Heat-bath dynamics of the paths of a 4-state Markov chain

A doubly infinite sequence of the letters a, b, c, d is a stationary Markov chain, whose transition matrix is [[1,2,1,0], [2,0,0,2], [1,2,0,1], [1,2,1,0]]/4. At rate 1 each site is redrawn given all the others. Bound the generator's gap Δ in equilibrium.

All bounds are rounded outwards (lower ones down, upper ones up). The percentage width comes from the printed bounds, as does the percentage after “at least”, which is rounded down.

Minus the generator is H = Σhᵢ, with projectors hᵢ = 1 − (conditional average over site i). In each context, with a dot for that site, the odds of a:b:c:d are
1:4:1:0 in a·a d·a
1:0:1:0 in a·b d·b
0:4:1:0 in a·d d·d
1:0:0:1 in b·a b·b b·c c·b c·c
1:4:0:1 in c·a
Elsewhere its value is forced.
The moves connect all fillings of 3 or more sites, so only constants are invariant.

H² is H plus anticommutators, and only nearby ones can be negative. They obey {hᵢ,hⱼ} ≥ −c(hᵢ + hⱼ), with c the largest canonical correlation below 1 between the two sites, given the rest. The leading cases, one for each nonzero value:
context | joint weights | c²
a··a | [[1,4,1,0], [4,0,0,4], [1,4,0,1], [0,0,0,0]] | 90x² − 59x + 4 = 0, x = 0.579
a··b | [[1,0,1,0], [4,0,0,4], [1,0,0,1], [0,0,0,0]] | 1/2
a··c | [[1,0,0,0], [4,0,0,4], [1,0,0,1], [0,0,0,0]] | 1/12
a··d | [[0,4,1,0], [0,0,0,0], [0,4,0,0], [0,0,0,0]] | 4²/(5·4·8·1) = 1/10
c··a | [[1,4,1,0], [4,0,0,4], [0,0,0,0], [1,4,1,0]] | 13/18
c··c | [[1,0,0,0], [4,0,0,4], [0,0,0,0], [1,0,0,0]] | 1/6
So c ≤ 0.85: H² ≥ (1 − 2c)H has coefficient −7/10 and fails.

The transfer matrix on a, b, c, d is [[1,2,1,0], [2,0,0,2], [1,2,0,1], [1,2,1,0]]/4. From (2x + 1)(4x + 1)x(x − 1) = 0 its top eigenvalue is 1, with left vector (5, 5, 2, 3) and right (1, 1, 1, 1). So P(aa) = 1/12, P(ab) = 1/6, P(ac) = 1/12, P(ba) = 1/6, P(bd) = 1/6, P(ca) = 1/30, P(cb) = 1/15, P(cd) = 1/30, P(da) = 1/20, P(db) = 1/10, P(dc) = 1/20.

Upper bounds. A test function Σₓe^(ikx)uₓ gives Δ ≤ f/S, its Dirichlet form over its variance, per site. Below, [w] is 1 where the string w occurs and 0 elsewhere. For u = [b] − [d] at k = π, f sums probability × rate × |change|² over one direction of each move that contributes: (b→a)a 1/6 × 1/6 × 1; (c→b)a 1/30 × 2/3 × 1; (c→b)d 1/30 × 4/5 × 1; b(d→a) 1/6 × 1/2 × 1; c(d→a)a 1/120 × 1/6 × 1; c(d→a)b 1/60 × 1/2 × 1; c(d→a)c 1/120 × 1/2 × 1; c(d→b)a 1/120 × 2/3 × 4. S is the Fourier sum of the covariances at all distances. The best few distinct bounds from each length of string, with k the best multiple of π/2 or π/3 for each u:
u | mean | covariance at distance 0, 1, … | k | S | f | Δ ≤
[b] | 1/3 | 2/9, −1/9, 1/18 | π | 2/3 | 37/450 | 37/300
[d] | 1/5 | 4/25, −1/25, 9/400 | π | 1/3 | 37/360 | 37/120
[a] − [b] | 0 | 2/3, −1/4, 1/8 | π | 5/3 | 181/600 | 0.181
[b] − [d] | 2/15 | 116/225, −64/225, 581/3600 | π | 79/45 | 353/1800 | 0.112
[bd] | 1/6 | 5/36, −1/36, 1/72 | π | 1/4 | 11/100 | 11/25
[db] | 1/10 | 9/100, −1/100, 3/200 | π | 11/60 | 23/300 | 23/55
Optimizing u on 2, 3, 4, 5 sites (7, 19, 52, 142 parameters, 0.1 s) gives Δ ≤ 0.0597, 0.0503, 0.0498, 0.0498 at k = π.

Lower bounds. Let εₘ be the least nonzero level of m consecutive terms with the worst fixed boundary. Terms more than 1 apart commute, so their products are ≥ 0, and ‖h‖ ≤ 1. Squaring the block and adding its translates, as Knabe did, then gives Δ ≥ (mεₘ − 1)/(m − 1), which no length below makes positive. A semidefinite program also finds a γ for which H² − γH splits into positive m-term pieces and positive distant products, so Δ ≥ γ.
m | largest matrix | εₘ ≥ | that boundary | unknowns in the program | γ | seconds
2 | 8 | 0.1501 | c…a | 18 | fails (≈ −0.35) | 0.04
3 | 22 | 0.0867 | c…b | 195 | 0.0212 | 0.2
4 | 60 | 0.0801 | c…a | 1630 | 0.0473 | 2
5 | 164 | 0.0711 | c…b | – | not run | 0.07

So 0.0473 ≤ Δ ≤ 0.0498, a width of 5.0% of the upper bound. The level ε₅ exceeds Δ by at least 42%.